How much charge puts LiH³⁺'s 1sσ level at −7.03125?

An electron in ℝ³ has H = −½Δ − λ(3/r_A + 1/r_B) in atomic units, with A and B fixed 0.4 apart. 1sσ is the lowest level with axial angular momentum 0. We enclose the coupling λ at which its energy is −7.03125.

Bounds are rounded outwards (lower ones down, upper ones up), and the denominator ⟨P·WP⟩ is rounded down. Gaps come from the printed bounds.

Put ξ = (r_A+r_B)/0.4, η = (r_B−r_A)/0.4 and ψ = e^(−0.75ξ)P(ξ,η). Times 2r_Ar_B, the equation becomes LP = λWP, with W = 1.6ξ + 0.8η ≥ 0.8 and
LP = −(ξ²−1)(P_ξξ − 1.5P_ξ) − 2ξ(P_ξ − 0.75P) − (1−η²)(P_ηη − 0.5625P) + 2ηP_η.
L is symmetric for the weight e^(−1.5ξ), under which ξ and η are independent, with ⟨ξ⟩ = 5/3, ⟨ξ²⟩ = 29/9, ⟨ξ³⟩ = 67/9, ⟨ξ⁴⟩ = 563/27, ⟨η²⟩ = 1/3, ⟨η⁴⟩ = 1/5, ⟨η⁶⟩ = 1/7 and ⟨η⁸⟩ = 1/9.

λ is the lowest eigenvalue of this problem, and Temple's bound needs a floor ρ under the second. The values of 1/λ are the eigenvalues of the attraction relative to −½Δ + 7.03125. For one charge Z they are (4/15)Z times 1 (once), 1/2, 1/3, …, from hydrogen's levels at m = 0. By Weyl's inequality, the sum's second is at most A's second plus B's first. So 1/λ₂ ≤ (4/5)(1/2) + (4/15)(1), and ρ = 3/2 will do. Adding the two top ones already gives λ ≥ 15/16.

L acts as
L(1) = 0.5625 + 1.5ξ − 0.5625η²,
L(η) = 2.5625η + 1.5ξη − 0.5625η³,
L(η²) = −2 + 6.5625η² + 1.5ξη² − 0.5625η⁴,
L(ξ) = −1.5 − 1.4375ξ + 3ξ² − 0.5625ξη²,
so P = 26 + ξ + 11η + 4η² has LP = 5.125 + 37.5625ξ + 28.1875η + 3ξ² + 16.5ξη + 11.625η² + 5.4375ξη² − 6.1875η³ − 2.25η⁴ and WP = 41.6ξ + 20.8η + 1.6ξ² + 18.4ξη + 8.8η² + 6.4ξη² + 3.2η³.
Then ⟨P·LP⟩/⟨P·WP⟩ ≈ 2652.375/2573.783, the mean, is between 1.03053 and 1.03054, so λ ≤ 1.03054. The residual f = LP − 1.03WP is
5.125 − 5.2855ξ + 6.7635η + 1.352ξ² − 2.452ξη + 2.561η² − 1.1545ξη² − 9.4835η³ − 2.25η⁴.
Averaged over η, f² is about 33.071 − 64.583ξ + 49.225ξ² − 15.333ξ³ + 1.8279ξ⁴, and its exact coefficients give ⟨f²⟩ ≤ 8.02. The variance is at most ⟨f²/W⟩/⟨P·WP⟩, and W ≥ 0.8 puts that under 8.02/(0.8×2573.783) ≤ 0.00390. Temple's bound, mean − variance/(ρ − mean), is λ ≥ 1.03053 − 0.00390/(3/2 − 1.03054) ≥ 1.0222.

Goerisch's device recovers what W ≥ 0.8 wastes: for any polynomial w, ⟨f²/W⟩ ≤ 2⟨fw⟩ − ⟨Ww²⟩ + ⟨(f−Ww)²⟩/0.8. From 10.1 at w = 0, the best w of degrees (0,1) in ξ and η gives 5.88 (λ ≥ 1.02566), (1,2) gives 4.95 (λ ≥ 1.02643), (1,4) gives 3.49 (λ ≥ 1.02764), (2,6) gives 2.82 (λ ≥ 1.02819) and (4,8) gives 2.61 (λ ≥ 1.02836).

At w = 0, dropping any term but the 26 from 26 + ξ + 11η + 4η² leaves [0.77, 1.08] without 11η, [0.967, 1.034] without 4η² and [1.018, 1.031] without ξ.

Lehmann's method maximizes Temple's bound over all P of given degrees in ξ and η, still with ρ = 3/2. The small w has the same degrees as P, and the large w, which the gap refers to, one more in ξ and two more in η. Each row raises whichever degree turns out to help more.
degrees | λ ≥ (small w) | λ ≥ (large w) | λ ≤ | gap/λ | time
(0,0) | 0.773 | 0.956 | 1.079 | 12% | 1 ms
(0,1) | 0.972 | 1.010 | 1.035 | 2.4% | 2 ms
(0,2) | 1.0205 | 1.0265 | 1.0306 | 0.40% | 3 ms
(1,2) | 1.0269 | 1.0286 | 1.0299 | 0.13% | 7 ms
(1,3) | 1.02883 | 1.02935 | 1.02975 | 0.039% | 10 ms
(2,3) | 1.029504 | 1.029621 | 1.029714 | 0.0090% | 30 ms
(3,3) | 1.029623 | 1.029672 | 1.029710 | 0.0037% | 40 ms
(3,4) | 1.029673 | 1.029691 | 1.029709 | 0.0017% | 60 ms
(4,4) | 1.0296987 | 1.0297035 | 1.0297081 | 0.00045% | 0.1 s

By scaling, charges 3 and 1 at the distance 0.4λ have the energy (−7.03125)/λ². By the virial theorem, distance times energy falls as they part, so LiH³⁺ at 0.4 has 1sσ above (−7.03125)/1.029703 ≥ −6.829.